The order of the levels of a Navarro–Frenk–White halo

In the continuum in three dimensions, H = −½∇² + V(r) (ħ = 1, unit mass), with V(r) = −50 ln(1 + r)/r. A level's label starts with its number of radial nodes plus one. In what order do the lowest levels come, and how short a proof does each step have?

Bounds are rounded outwards (lower ones down, upper ones up), and each staircase's heights away from the curve that it bounds, sometimes with an extra margin. Gaps between levels come from the printed numbers.

At a fixed energy ε, w = √r times the radial function obeys w″ = Qw in the variable ln r, with Q = (ℓ + ½)² + 2r²(V − ε). By Sturm's theorem its zeros count the sector's levels below ε, and raising Q can only remove zeros. So a staircase above Q can prove that one level is below ε, and a staircase below Q that the next is above. The table lists consecutive levels from a validated integration, with the running number of states, not counting spin. It then gives the gap to the next level, between the middles of their intervals and relative to the lower one's binding energy, a separating ε, and the fewest steps found for the two staircases, with at most 60 each and round radii.

level | E between | states | gap | ε | steps
1s | −37.11 and −37.10 | 1 | 12% | −34 | 5 + 4
1p | −32.69 and −32.68 | 4 | 7.0% | −31.5 | 8 + 12
2s | −30.39 and −30.38 | 5 | 3.4% | −29.7 | 23 + 14
1d | −29.36 and −29.35 | 10 | 5.5% | −28.5 | 9 + 13
2p | −27.74 and −27.73 | 13 | 3.7% | −27 | 17 + 13
1f | −26.707 and −26.706 | 20 | 2.2% | −26.5 | 25 + 53
3s | −26.118 and −26.117 | 21 | 2.5% | −25.7 | 48 + 41
2d | −25.476 and −25.475 | 26 | 3.8% | −24.8 | 15 + 10
1g | −24.516 and −24.515 | 35 | – | – | –

Two of these pairs of staircases are written out below. On a step of height ±k², let a be k times its length in ln r. Then y = w′/w becomes k(y + k tanh a)/(k + y tanh a) for +k², and k(y − k tan a)/(k + y tan a) for −k². A finite first step starts w at y = k, and the last step adds a zero if it's entered with y < −k. A wall is an infinitely high step, which starts w at zero or ends the count. Each row gives the radius where a step ends, its height (proved in interval arithmetic), a, the new y and the zeros so far. The proof itself uses unrounded a and y.

For 1d < −28.5, Q = 6.25 + 57r² − 100r ln(1 + r), and a staircase above Q must give at least one zero:
r | height | a | y | zeros
0.43 | 6.26 | – | 2.502 | 0
0.6 | 1.41 | 0.3956 | 1.645 | 0
0.74 | −1.43 | 0.2508 | 0.9898 | 0
0.88 | −3.52 | 0.3251 | 0.3035 | 0
1.35 | −5.16 | 0.9721 | −2.531 | 0
1.55 | −1.9 | 0.1904 | −4.328 | 0
1.85 | 7.58 | 0.4871 | −10.65 | 0
2.55 | 53.83 | 2.354 | 8.092 | 1
∞ | wall | – | – | 1

For 2p > −28.5, Q = 2.25 + 57r² − 100r ln(1 + r), and a staircase below Q must give at most one zero:
r | height | a | y | zeros
0.18 | 1.1 | – | 1.049 | 0
0.245 | 0.3 | 0.1689 | 0.8638 | 0
0.32 | −0.8 | 0.2389 | 0.5230 | 0
0.37 | −1.6 | 0.1836 | 0.2675 | 0
0.43 | −2.6 | 0.2423 | −0.1259 | 0
0.5 | −3.8 | 0.2940 | −0.7304 | 0
0.59 | −5.3 | 0.3810 | −1.893 | 0
0.7 | −7 | 0.4523 | −4.874 | 0
1.45 | −10.5 | 2.360 | −0.6643 | 1
1.65 | −7.9 | 0.3632 | −1.903 | 1
1.85 | −3.4 | 0.2110 | −2.951 | 1
2.15 | 3.5 | 0.2812 | −4.293 | 1
∞ | 19 | – | k ≈ 4.359 | 1

For 2d < −24.8, Q = 6.25 + 49.6r² − 100r ln(1 + r), and a staircase above Q must give at least two zeros:
r | height | a | y | zeros
0.33 | 6.3 | – | 2.510 | 0
0.45 | 2.3 | 0.4704 | 1.840 | 0
0.54 | −0.4 | 0.1153 | 1.321 | 0
0.63 | −2.6 | 0.2486 | 0.7550 | 0
0.71 | −4.8 | 0.2619 | 0.1536 | 0
0.8 | −6.8 | 0.3112 | −0.6725 | 0
0.9 | −9 | 0.3533 | −1.939 | 0
1.3 | −11.3 | 1.236 | 17.61 | 1
1.8 | −18.2 | 1.388 | −0.2356 | 1
2 | −15 | 0.4081 | −1.962 | 1
2.2 | −9.5 | 0.2938 | −3.584 | 1
2.4 | −1.7 | 0.1134 | −5.435 | 1
2.7 | 14.6 | 0.4500 | −9.559 | 1
3.4 | 75.9 | 2.008 | 19.78 | 2
∞ | wall | – | – | 2

For 1g > −24.8, Q = 20.25 + 49.6r² − 100r ln(1 + r), and a staircase below Q must give no zeros:
r | height | a | y | zeros
0.76 | 5.93 | – | 2.435 | 0
0.92 | 2.21 | 0.2840 | 1.959 | 0
1.05 | −0.44 | 0.08767 | 1.509 | 0
1.15 | −2.19 | 0.1346 | 1.150 | 0
1.3 | −4.21 | 0.2516 | 0.5440 | 0
1.9 | −5.69 | 0.9052 | −1.933 | 0
2.1 | −2.99 | 0.1731 | −2.778 | 0
2.35 | 1.39 | 0.1326 | −3.805 | 0
2.7 | 10.06 | 0.4404 | −4.949 | 0
∞ | 28.58 | – | k ≈ 5.346 | 0